He⁺ in a spherical cavity with a screening cloud and a Robin wall: Temple and Lehmann bounds

In atomic units, H = −½∇² − 2/r + 1.5 − 0.125r² acts in the 3D continuum region r < 2, with ∂ψ/∂r = −2ψ at r = 2. The terms after the first two are the potential of a uniform cloud of charge −2 that fills the ball. Enclose E, the second level with ℓ = 0. Levels are counted within that sector.

Bounds, including intermediate ones, are rounded outwards (lower ones down, upper ones up). Gaps and percentages come from the printed numbers.

If E < ρ ≤ E₃, the third level, then (H − E)(H − ρ) ≥ 0. That gives Temple's E ≥ ⟨H⟩ − variance/(ρ − ⟨H⟩) whenever ⟨H⟩ < ρ. A polynomial with two nodes whose local energy Hψ/ψ is proved to exceed 6.34 shows that E₃ does too. Rounding down, take ρ = 6.3.

Put r = 2x and write the radial function as f(x). On 0 < x < 1,
  Hf = [−x f″ − 2f′ − (8 − 12x + 4x³)f]/(8x).
The measure is x² dx, and f needs f′(1) = −4f(1). The first three basis functions are
  f₁ = 5 − 4x,  Hf₁ = −4/x + 23/2 − 6x − (5/2)x² + 2x³
  f₂ = 6x − 5x²,  Hf₂ = −(3/2)/x − 9/4 + 14x − (15/2)x² − 3x³ + (5/2)x⁴
  f₃ = 7x² − 6x³,  Hf₃ = −21/4 + 2x + (33/2)x² − 9x³ − (7/2)x⁴ + 3x⁵
i, j | ⟨fᵢ, fⱼ⟩ | ⟨fᵢ, Hfⱼ⟩ | ⟨Hfᵢ, Hfⱼ⟩
1, 1 | 23/15 | −1/105 | 607/252
1, 2 | 31/30 | 3/10 | 859/504
2, 2 | 27/35 | 167/315 | 6071/3696
1, 3 | 16/21 | 281/840 | 14963/13860
2, 3 | 17/28 | 199/360 | 56113/36960
3, 3 | 1/2 | 8461/13860 | 10707/5720

The 2×2 secular equation 609ε² − 982ε − 503 = 0 has roots −0.40865 and 2.0212 (rounded up), so E ≤ 2.0212. Lehmann's vector, which maximizes the Temple bound, is near
  f = 4f₁ − 7f₂ = 20 − 58x + 35x²,
  Hf = −(11/2)/x + 247/4 − 122x + (85/2)x² + 29x³ − (35/2)x⁴,
with ⟨H⟩ = 2843/1407 ≈ 2.0206 and variance 1.197. Subtracting 1.197/4.279 ≈ 0.2797 gives E ≥ 1.740.
The 3×3 secular equation 50292ε³ − 394698ε² + 368079ε + 341443 = 0 has roots −0.56315, 1.8326 and 6.5788 (rounded up), so E ≤ 1.8326. Lehmann's vector is near
  f = 12f₁ − 30f₂ + 13f₃ = 60 − 228x + 241x² − 78x³,
  Hf = −3/x + 549/4 − 466x + (819/2)x² − 3x³ − (241/2)x⁴ + 39x⁵,
with ⟨H⟩ = 500959/273438 ≈ 1.832075 and variance 0.040193. Subtracting 0.040193/4.4679 ≈ 0.008996 gives E ≥ 1.82307.

More polynomials close the gap, which is given relative to Δ = E₃ − E ≈ 4.51:
functions | Ritz upper | Temple with Ritz's vector | Lehmann lower | gap/Δ | seconds
2 | 2.03 | 1.73 | 1.76 | 0.060 | 0.003
3 | 1.8326 | 1.8227 | 1.8231 | 0.0021 | 0.003
4 | 1.830443 | 1.830241 | 1.830409 | 7.5e-6 | 0.004
5 | 1.8304179 | 1.8304146 | 1.8304163 | 3.5e-7 | 0.005
7 | 1.8304177482 | 1.8304177270 | 1.8304177382 | 2.2e-9 | 0.01

At ρ = 6.3, raising the lower bound from 1.8231 to 1.8304177382 closes 77% of the 3-function gap.

Local-energy bounds on the same level with ∂ψ/∂r = −σψ at r = 2:
σ | lower | upper
0 | 0.7371 | 0.7372
0.5 | 1.1085 | 1.1086
5 | 2.3899 | 2.3900
∞ (ψ = 0) | 3.0046 | 3.0047